Building Bazley's bound for ¹A₁′, ³E′ and ¹E′ in two electrons on six charges 2/3 (triangle with its midpoints, R = 2.5 bohr)

Two electrons move in the continuum around fixed point charges: X(1), X(2) and X(3) form an equilateral triangle of side 2R, and X(4), X(5) and X(6) are the midpoints of the sides opposite them, in that order, where R = 2.5. In atomic units Ĥ = h₁ + h₂ + 1/r₁₂, with h = −∇²/2 − (2/3)/r_X(1) − (2/3)/r_X(2) − (2/3)/r_X(3) − (2/3)/r_X(4) − (2/3)/r_X(5) − (2/3)/r_X(6). Energies omit the Coulomb energy among the centres, 9·(4/9)/2.5 + 3·(4/9)/4.33 + 3·(4/9)/5 ≈ 2.175. The point group is D3h, with X(1) at (2.89, 0, 0) and X(4) at (−1.44, 0, 0) and the others placed by symmetry. In each of the sectors ¹A₁′ (totally symmetric), ³E′ (transforming like x) and ¹E′, the levels are E₀ ≤ E₁ ≤ …, with each multiplet counted once. Which configurations carry the lower bound on E₀?

Bounds are rounded outwards (lower ones down, upper ones up). Gaps and percentages come from the printed numbers.

The states of h below −0.375 are counted by the eigenvalues above 1 of its Birman–Schwinger kernel. Expanding that in 1224 Sturmians, with a bound on the rest, shows that eigenvalue number 29 is at most 0.974, so there are only 28: 6×a₁′ + 6×e′ + 3×a₂″ + 3×e″ + a₂′. Gaussian orbitals |i⟩ approximate those, and 2×a₁′ + e′ + e″ more allow for correlation. Bounds on their residuals prove h ≥ Σ eᵢ|i⟩⟨i| − 0.375(1 − P), where P projects on all 34. These are the main ones used below, with their radius about the centre of charge, their mean inverse distance from each kind of centre (which shows where they sit) and their e:

orbital | √⟨r²⟩ | ⟨1/r_X(1)⟩ | ⟨1/r_X(4)⟩ | e
1a₁′ | 1.92 | 0.36 | 0.60 | −1.5558
1e′ | 2.60 | 0.39 | 0.48 | −1.2202
1a₂″ | 2.87 | 0.29 | 0.38 | −0.9411
2a₁′ | 3.46 | 0.39 | 0.37 | −0.9056
2e′ | 3.2 | 0.38 | 0.41 | −0.8867
1e″ | 3.8 | 0.27 | 0.30 | −0.6874
3a₁′ | 4.0 | 0.26 | 0.28 | −0.6810
3e′ | 4.7 | 0.24 | 0.29 | −0.6382
5a₁′ | 6.2 | 0.20 | 0.22 | −0.4899
6e′ | 7.8 | 0.17 | 0.18 | −0.3912

Without repulsion a configuration has its bare energy, the sum of its e. A state with an electron outside P is only known to lie above −1.5558 − 0.375 = −1.9308, a ceiling on every bound from these orbitals. Bazley's projection restores part of the repulsion: by Cauchy–Schwarz, 1/r₁₂ is at least the operator that is (Q r₁₂ Q)⁻¹ on a set Q of configurations and 0 elsewhere, so that replacement lowers every level. A bound is set either by an eigenvalue of the matrix inside Q or by something left outside. Q starts from the lowest configuration. Each later step adds the lowest one outside if that holds the bound down, and otherwise the one that gains most at that step. The first few give a certificate: with their bare energies D on a diagonal and a rounded matrix M ≥ Q r₁₂ Q, completing squares in D + M⁻¹ − x leaves as many negative ones as there are eigenvalues below x. That is done with the exact M⁻¹ and shown rounded, without terms under 0.0005, and rounding M and x can leave it a little below the table's row for the same configurations. The conclusions use each table's last row, and not these short certificates.

¹A₁′ has 8·9/2 (a₁′⊗a₁′) + 7·8/2 (e′⊗e′) + 3·4/2 (a₂″⊗a₂″) + 4·5/2 (e″⊗e″) + 1·2/2 (a₂′⊗a₂′) = 81 configurations. From above, 128 correlated Gaussians give −2.6668, which leaves 0.4448 to recover from bare (1a₁′)².

added to Q | its bare energy | bound set by | E₀ ≥ | recovered
(1a₁′)² | −1.5558 − 1.5558 = −3.1116 | Q's matrix | −2.7104 | 90.2%
(1e′)² | −1.2202 − 1.2202 = −2.4404 | Q's matrix | −2.6996 | 92.6%
1a₁′ 2a₁′ | −1.5558 − 0.9056 = −2.4614 | Q's matrix | −2.6917 | 94.4%
(1a₂″)² | −0.9411 − 0.9411 = −1.8822 | Q's matrix | −2.6898 | 94.8%
1e′ 3e′ | −1.2202 − 0.6382 = −1.8584 | Q's matrix | −2.6883 | 95.2%
1a₁′ 5a₁′ | −1.5558 − 0.4899 = −2.0457 | Q's matrix | −2.6873 | 95.4%
1a₁′ 3a₁′ | −1.5558 − 0.6810 = −2.2368 | Q's matrix | −2.6862 | 95.6%
all 81 |  | Q's matrix | −2.6781 | 97.5%

For the first three, with x = −2.694:

rows of M | rows of M⁻¹, to four decimals | diagonal of D + M⁻¹ − x
2.50  −0.68  0.67 | 0.4389  0.0770  −0.0669 | 0.0213
−0.68  3.26  −0.71 | 0.0770  0.3341  0.0519 | 0.5877
0.67  −0.71  3.58 | −0.0669  0.0519  0.3021 | 0.5347

The quadratic form is about 0.588(v₂ + 0.131v₁ + 0.088v₃)² + 0.530(v₃ − 0.139v₁)² + 0.0009v₁². Outside Q nothing is below 1a₁′ 3a₁′ at −2.2368, so E₀ ≥ −2.694, against the table's −2.6917.

³E′ has 8·7 (a₁′⊗e′) + 7·6/2 (e′⊗e′) + 7·1 (e′⊗a₂′) + 3·4 (a₂″⊗e″) + 4·3/2 (e″⊗e″) = 102 configurations. From above, 128 correlated Gaussians give −2.4660, which leaves 0.3100 to recover from bare 1a₁′ 1e′.

added to Q | its bare energy | bound set by | E₀ ≥ | recovered
1a₁′ 1e′ | −1.5558 − 1.2202 = −2.7760 | Q's matrix | −2.4878 | 93.0%
1e′ 2a₁′ | −1.2202 − 0.9056 = −2.1258 | Q's matrix | −2.4813 | 95.1%
1e′ 2e′ | −1.2202 − 0.8867 = −2.1069 | Q's matrix | −2.4781 | 96.1%
1a₁′ 3e′ | −1.5558 − 0.6382 = −2.1940 | Q's matrix | −2.4758 | 96.8%
1e′ 5a₁′ | −1.2202 − 0.4899 = −1.7101 | Q's matrix | −2.4752 | 97.0%
2a₁′ 3e′ | −0.9056 − 0.6382 = −1.5438 | Q's matrix | −2.4746 | 97.2%
1a₂″ 1e″ | −0.9411 − 0.6874 = −1.6285 | Q's matrix | −2.4742 | 97.4%
all 102 |  | Q's matrix | −2.4702 | 98.6%

For the first three, with x = −2.48:

rows of M | rows of M⁻¹, to four decimals | diagonal of D + M⁻¹ − x
3.48  −0.74  −0.52 | 0.3034  0.0494  0.0370 | 0.0074
−0.74  4.32  0.30 | 0.0494  0.2408  −0.0121 | 0.5950
−0.52  0.30  3.86 | 0.0370  −0.0121  0.2650 | 0.6381

The quadratic form is about 0.638(v₃ + 0.058v₁ − 0.019v₂)² + 0.595(v₂ + 0.084v₁)² + 0.0010v₁². Outside Q nothing is below 1a₁′ 2e′ at −2.4425, so E₀ ≥ −2.48, against the table's −2.4781.

¹E′ has 8·7 (a₁′⊗e′) + 7·8/2 (e′⊗e′) + 7·1 (e′⊗a₂′) + 3·4 (a₂″⊗e″) + 4·5/2 (e″⊗e″) = 113 configurations. From above, 128 correlated Gaussians give −2.3418, which leaves 0.4342 to recover from bare 1a₁′ 1e′.

added to Q | its bare energy | bound set by | E₀ ≥ | recovered
1a₁′ 1e′ | −1.5558 − 1.2202 = −2.7760 | 1a₁′ 2e′ | −2.4425 | 76.8%
1a₁′ 2e′ | −1.5558 − 0.8867 = −2.4425 | (1e′)² | −2.4404 | 77.3%
(1e′)² | −1.2202 − 1.2202 = −2.4404 | Q's matrix | −2.3793 | 91.4%
1e′ 2e′ | −1.2202 − 0.8867 = −2.1069 | Q's matrix | −2.3709 | 93.3%
1a₁′ 3e′ | −1.5558 − 0.6382 = −2.1940 | Q's matrix | −2.3653 | 94.6%
1a₂″ 1e″ | −0.9411 − 0.6874 = −1.6285 | Q's matrix | −2.3638 | 94.9%
1a₁′ 6e′ | −1.5558 − 0.3912 = −1.9470 | Q's matrix | −2.3626 | 95.2%
all 113 |  | Q's matrix | −2.3541 | 97.2%

For the first four, with x = −2.374:

rows of M | rows of M⁻¹, to four decimals | diagonal of D + M⁻¹ − x
2.52  −0.32  0.17  −0.63 | 0.4195  0.0379  −0.0057  0.0698 | 0.0175
−0.32  3.42  −0.82  0.00 | 0.0379  0.3139  0.0749  0.0123 | 0.2454
0.17  −0.82  3.40  −0.30 | −0.0057  0.0749  0.3146  0.0241 | 0.2482
−0.63  0.00  −0.30  3.76 | 0.0698  0.0123  0.0241  0.2796 | 0.5467

The quadratic form is about 0.547(v₄ + 0.128v₁ + 0.023v₂ + 0.044v₃)² + 0.247(v₃ − 0.035v₁ + 0.301v₂)² + 0.223(v₂ + 0.175v₁)² + 0.0014v₁². Outside Q nothing is below 1a₁′ 3e′ at −2.1940, so E₀ ≥ −2.374, against the table's −2.3709.

Taking out of the full Q every configuration with an orbital of one symmetry lowers the bounds by:

orbitals | ¹A₁′ | ³E′ | ¹E′
a₁′ | 0.4335 (to bare (1a₁′)²) | 0.3058 (to bare 1a₁′ 1e′) | 0.4219 (to bare 1a₁′ 1e′)
e′ | 0.0142 | 0.3058 (to bare 1a₁′ 1e′) | 0.4219 (to bare 1a₁′ 1e′)
a₂″ | 0.0026 | 0.0009 | 0.0028
e″ | 0.0005 | 0.0009 | 0.0028
a₂′ | under 0.0001 | 0.0001 | 0.0002

The full bounds took 50 s. In the vector that attains each (uncertified), the slack comes from the projected repulsion and from replacing h by e. Those two parts reach from the unrounded bound up to that vector's own true energy, and so need not add up to the gap to the Gaussians' upper bound. That gap is also given relative to the ionization energy (the ion's ground energy, from a separate trial function, less this level's upper bound: −1.556 + 2.666 = 1.110 for ¹A₁′, −1.556 + 2.466 = 0.910 for ³E′, −1.556 + 2.341 = 0.785 for ¹E′).

sector | leading weights | true − projected repulsion | ⟨h₁ + h₂⟩ − bare | gap
¹A₁′ | (1a₁′)² 0.938, (1e′)² 0.028, 1a₁′ 2a₁′ 0.027 | 0.4064 − 0.3903 = 0.0161 | 0.0007 | 0.0113 (1.0%)
³E′ | 1a₁′ 1e′ 0.977, 1e′ 2a₁′ 0.0088, 1a₁′ 3e′ 0.0049 | 0.2962 − 0.2917 = 0.0045 | 0.0007 | 0.0042 (0.46%)
¹E′ | 1a₁′ 1e′ 0.894, 1a₁′ 2e′ 0.038, 1a₁′ 3e′ 0.026 | 0.3888 − 0.3699 = 0.0189 | 0.0008 | 0.0123 (1.6%)